Spectral gap of a quantum graph with 13 vertices and 15 wires

The wires are EH, EJ, HJ of length 1; AB, AC, AD, FI, FK, GH, GI, JM of length 2; CE, CF, EG, IL of length 3. The Hamiltonian is −d²/dx², with ψ continuous and outgoing slopes that add up to zero at each vertex, so λ₁ = 0. Bound the gap λ₂. Which wire's length matters most?

Bounds are rounded outwards (lower ones down, upper ones up). Percentages and ratios come from the printed bounds.

Cutting AB, AC, AD, FK, IL or JM disconnects the graph, so rearrangement compares it only with an interval of the same length 31 (Nicaise): λ₂ ≥ π²/961 ≥ 0.0102.

From above, take ψ linear on each wire, with A = 11, B = 12, C = 4, D = 12, E = −3, F = −1, G = −4, H = −4, I = −4, J = −4, K = −1, L = −5, M = −4.

wire | ℓ | ∫ψ′² | ∫ψ | ∫ψ²
AB | 2 | 1/2 | 23 | 794/3
AC | 2 | 49/2 | 15 | 362/3
AD | 2 | 1/2 | 23 | 794/3
CE | 3 | 49/3 | 3/2 | 13
CF | 3 | 25/3 | 9/2 | 13
EG | 3 | 1/3 | −21/2 | 37
EH | 1 | 1 | −7/2 | 37/3
EJ | 1 | 1 | −7/2 | 37/3
FI | 2 | 9/2 | −5 | 14
FK | 2 | 0 | −2 | 2
GH | 2 | 0 | −8 | 32
GI | 2 | 0 | −8 | 32
HJ | 1 | 0 | −4 | 16
IL | 3 | 1/3 | −27/2 | 61
JM | 2 | 0 | −8 | 32
all | 31 | 172/3 | 1 | 2780/3

With its mean removed, λ₂ ≤ (172/3)/(2780/3 − 1²/31) = 5332/86177 ≤ 0.06188.

On all such functions, ∫ψ′² − 0.06∫ψ² has the diagonal (1.38, 0.46, 1.007, 0.46, 2.507, 1.193, 1.193, 2.42, 1.193, 2.42, 0.46, 0.2733, 0.46) and the off-diagonals −1.01 for ℓ = 1, −0.52 for ℓ = 2 and −0.3633 for ℓ = 3. Of its pivots 1.38, 0.264, 0.665, −0.056, 2.92, 1.55, 1.15, 1.69, 0.765, 0.746, 0.246, 0.069, 0.040, one is negative, so these functions' gap exceeds 0.06. The rest of a general ψ vanishes at the vertices, adds its energy without a cross term, and costs at least π²/9. By Cauchy–Schwarz, 1/λ₂ ≤ 1/0.06 + 9/π², so λ₂ ≥ 0.05688. Dividing the wires into equal elements, the same two arguments give:

length | nodes | lower | upper | width/upper | time
1 | 29 | 0.05959 | 0.05996 | 0.62% | 2 ms
1/2 | 60 | 0.059640 | 0.059731 | 0.15% | 3 ms
1/4 | 122 | 0.059652 | 0.059676 | 0.040% | 8 ms
1/8 | 246 | 0.0596556 | 0.0596613 | 0.0096% | 40 ms

On a wire of length ℓ, a solution of energy k² is fixed by its end values, which allows an exact count. The number of levels below k² is Σ⌊kℓ/π⌋ plus the number of negative Gaussian pivots of the vertex matrix with diagonal Σ cot kℓ and off-diagonals −1/sin kℓ.

Here every kℓ is below π, so only the pivots count.

k | pivots, A to M | count
0.24424 | 5.65, 1.08, 2.70, −0.255, 11.8, 6.22, 4.68, 6.88, 3.09, 2.95, 0.987, 0.235, 0.00072 | 1
0.24425 | 5.64, 1.08, 2.70, −0.255, 11.8, 6.22, 4.68, 6.88, 3.09, 2.95, 0.987, 0.235, −0.00029 | 2

The count alone gives 0.0596531 ≤ λ₂ ≤ 0.0596581, and its lower bound is 5.8 times the first one. The elements' best lower bound is sharper, so in all 0.0596556 ≤ λ₂ ≤ 0.0596581.

Shortening a wire cannot lower λ₂. Here each in turn loses a length of 1/2.

wire | trial ψ at its vertices | new λ₂ ≥ | new λ₂ ≤ | change of midpoint
AC | 11, 4 | 0.067866 | 0.067867 | +14%
CE | 4, −3 | 0.062967 | 0.062968 | +5.5%
CF | 4, −1 | 0.061225 | 0.061226 | +2.6%
FI | −1, −4 | 0.061052 | 0.061054 | +2.3%
AB | 11, 12 | 0.064371 | 0.064372 | +7.9%
AD | 11, 12 | 0.064371 | 0.064372 | +7.9%
EG | −3, −4 | 0.060238 | 0.060239 | +0.97%
EH | −3, −4 | 0.060358 | 0.060359 | +1.2%
EJ | −3, −4 | 0.060324 | 0.060325 | +1.1%
IL | −4, −5 | 0.060372 | 0.060373 | +1.2%
FK | −1, −1 | 0.059679 | 0.059681 | +0.04%
GH | −4, −4 | 0.060236 | 0.060237 | +0.97%
GI | −4, −4 | 0.060236 | 0.060237 | +0.97%
HJ | −4, −4 | 0.060112 | 0.060113 | +0.76%
JM | −4, −4 | 0.060195 | 0.060196 | +0.90%

Among these, the largest rise is 14%, for AC.